Symmetry sectors of spinless fermions on a triangular prism

The bonds ⟨ij⟩ are 1–2, 1–3, 1–4, 2–3, 2–5, 3–6, 4–5, 4–6, 5–6. N fermions have H = Σ [V nᵢnⱼ − t(cᵢ†cⱼ + cⱼ†cᵢ)]. Enclose the lowest eigenvalue E₀, and find its symmetry, for
  (a) N = 3; t = 3 on 1–4, 2–5, 3–6 and 2 elsewhere; V = 2
  (b) N = 3; t = 2 on 1–4, 2–5, 3–6 and 1 elsewhere; V = 1

Bounds are rounded outwards (lower ones down, upper ones up), and the distance from E₀ to the levels of any other sector is rounded down.

(a) Label each site by its occupation, and order the creation operators by site. A symmetry relabels them, and reordering gives a sign. Split the 20 states by their signs under the site swap (1 4)(2 5)(3 6) and the site swap (1 4)(2 6)(3 5). In a sector, the amplitudes of a few configurations fix the rest, and each row below gives Hψ at one of them.

Sector (+ +), on 110100, 110010, 110001, 011010: [[5, −2, −2, 0], [−2, 7, −4, 2], [−2, −4, 5, −2], [0, 2, −2, 9]]. Each diagonal entry, less the sizes of the rest of its row, gives the start of a Gershgorin disc: 1, −1, −3, 5. So no level is below −3.

Sector (+ −), on 111000, 110100, 110010, 110001, 100011, 011010: [[6, 0, 0, −6, −3, 0], [0, 9, −2, −2, 2, 0], [0, −2, 7, 0, 0, 2], [−3, −2, 0, −1, −3, 2], [−3, 4, 0, −6, 2, −4], [0, 0, 2, 2, −2, 5]]. Its characteristic polynomial is x⁶ − 28x⁵ + 217x⁴ + 296x³ − 9701x² + 30260x − 6069 = (x − 7)(x² − 2x − 51)(x³ − 19x² + 83x − 17). At x = −u, x³ − 19x² + 83x − 17 is −(u³ + 19u² + 83u + 17), which has no zero for u ≥ 0. The factor x² − 2x − 51 first vanishes at 1 − 2√13 ≈ −6.21 and x − 7 vanishes at 7. The lowest root is 1 − 2√13 ≈ −6.2111.

Sector (− +), on 111000, 110100, 110010, 110001, 100011, 011010: [[6, 0, 0, −6, 3, 0], [0, 3, −2, −2, −2, 0], [0, −2, 1, 0, 0, 2], [−3, −2, 0, 5, −3, 2], [3, −4, 0, −6, 2, 4], [0, 0, 2, 2, 2, −1]]. Its polynomial is x⁶ − 16x⁵ + 13x⁴ + 512x³ − 1469x² + 1232x − 273 = (x − 1)(x² − 14x + 21)(x³ − x² − 37x + 13). At x = −5.79 − u, x³ − x² − 37x + 13 is −(u³ + 18.37u² + 75.1523u + 0.398…), and at x = −5.78 it has the other sign, about 0.35. The factor x − 1 vanishes at 1 and x² − 14x + 21 first vanishes at 7 − 2√7 ≈ 1.71. So the lowest root lies between −5.79 and −5.78.

Sector (− −), on 110100, 110010, 110001, 011010: [[−1, −2, −2, 0], [−2, 1, −4, 2], [−2, −4, −1, −2], [0, 2, −2, 3]]. Its polynomial is x⁴ − 2x³ − 36x² + 50x − 13 = (x − 1)(x³ − x² − 37x + 13). At x = −5.79 − u, x³ − x² − 37x + 13 is −(u³ + 18.37u² + 75.1523u + 0.398…), and at x = −5.78 it is about 0.35. The factor x − 1 vanishes at 1. So the lowest root lies between −5.79 and −5.78.

So E₀ = 1 − 2√13 ≈ −6.2111, in sector (+ −). Every level of the other sectors is at least 0.42 higher. A bound from the fully symmetric sector alone would have been false.

(b) Split the 20 states by their signs under the site swap (1 4)(2 5)(3 6) and the site swap (1 4)(2 6)(3 5).

Sector (+ +), on 110100, 110010, 110001, 011010: [[3, −1, −1, 0], [−1, 4, −2, 1], [−1, −2, 3, −1], [0, 1, −1, 5]]. Gershgorin's discs start at 1, 0, −1, 3. So no level is below −1.

Sector (+ −), on 111000, 110100, 110010, 110001, 100011, 011010: [[3, 0, 0, −4, −2, 0], [0, 5, −1, −1, 1, 0], [0, −1, 4, 0, 0, 1], [−2, −1, 0, −1, −2, 1], [−2, 2, 0, −4, 1, −2], [0, 0, 1, 1, −1, 3]]. Its polynomial is x⁶ − 15x⁵ + 54x⁴ + 176x³ − 1515x² + 2919x − 1260 = (x − 4)(x² − 21)(x³ − 11x² + 31x − 15). At x = −u, x³ − 11x² + 31x − 15 is −(u³ + 11u² + 31u + 15). The factor x² − 21 first vanishes at −√21 ≈ −4.58 and x − 4 vanishes at 4. The lowest root is −√21 ≈ −4.5826.

Sector (− +), on 111000, 110100, 110010, 110001, 100011, 011010: [[3, 0, 0, −4, 2, 0], [0, 1, −1, −1, −1, 0], [0, −1, 0, 0, 0, 1], [−2, −1, 0, 3, −2, 1], [2, −2, 0, −4, 1, 2], [0, 0, 1, 1, 1, −1]]. Its polynomial is x⁶ − 7x⁵ − 14x⁴ + 72x³ − 3x² − 9x = x(x² − 8x + 3)(x³ + x² − 9x − 3). At x = −3.4 − u, x³ + x² − 9x − 3 is −(u³ + 9.2u² + 18.88u + 0.144), and at x = −3.3 it is 1.653. The factor x vanishes at 0 and x² − 8x + 3 first vanishes at 4 − √13 ≈ 0.39. So the lowest root lies between −3.4 and −3.3.

Sector (− −), on 110100, 110010, 110001, 011010: [[−1, −1, −1, 0], [−1, 0, −2, 1], [−1, −2, −1, −1], [0, 1, −1, 1]]. Its polynomial is x⁴ + x³ − 9x² − 3x = x(x³ + x² − 9x − 3). At x = −3.4 − u, x³ + x² − 9x − 3 is −(u³ + 9.2u² + 18.88u + 0.144), and at x = −3.3 it is 1.653. The factor x vanishes at 0. So the lowest root lies between −3.4 and −3.3.

So E₀ = −√21 ≈ −4.5826, in sector (+ −). Every level of the other sectors is at least 1.18 higher. A bound from the fully symmetric sector alone would have been false.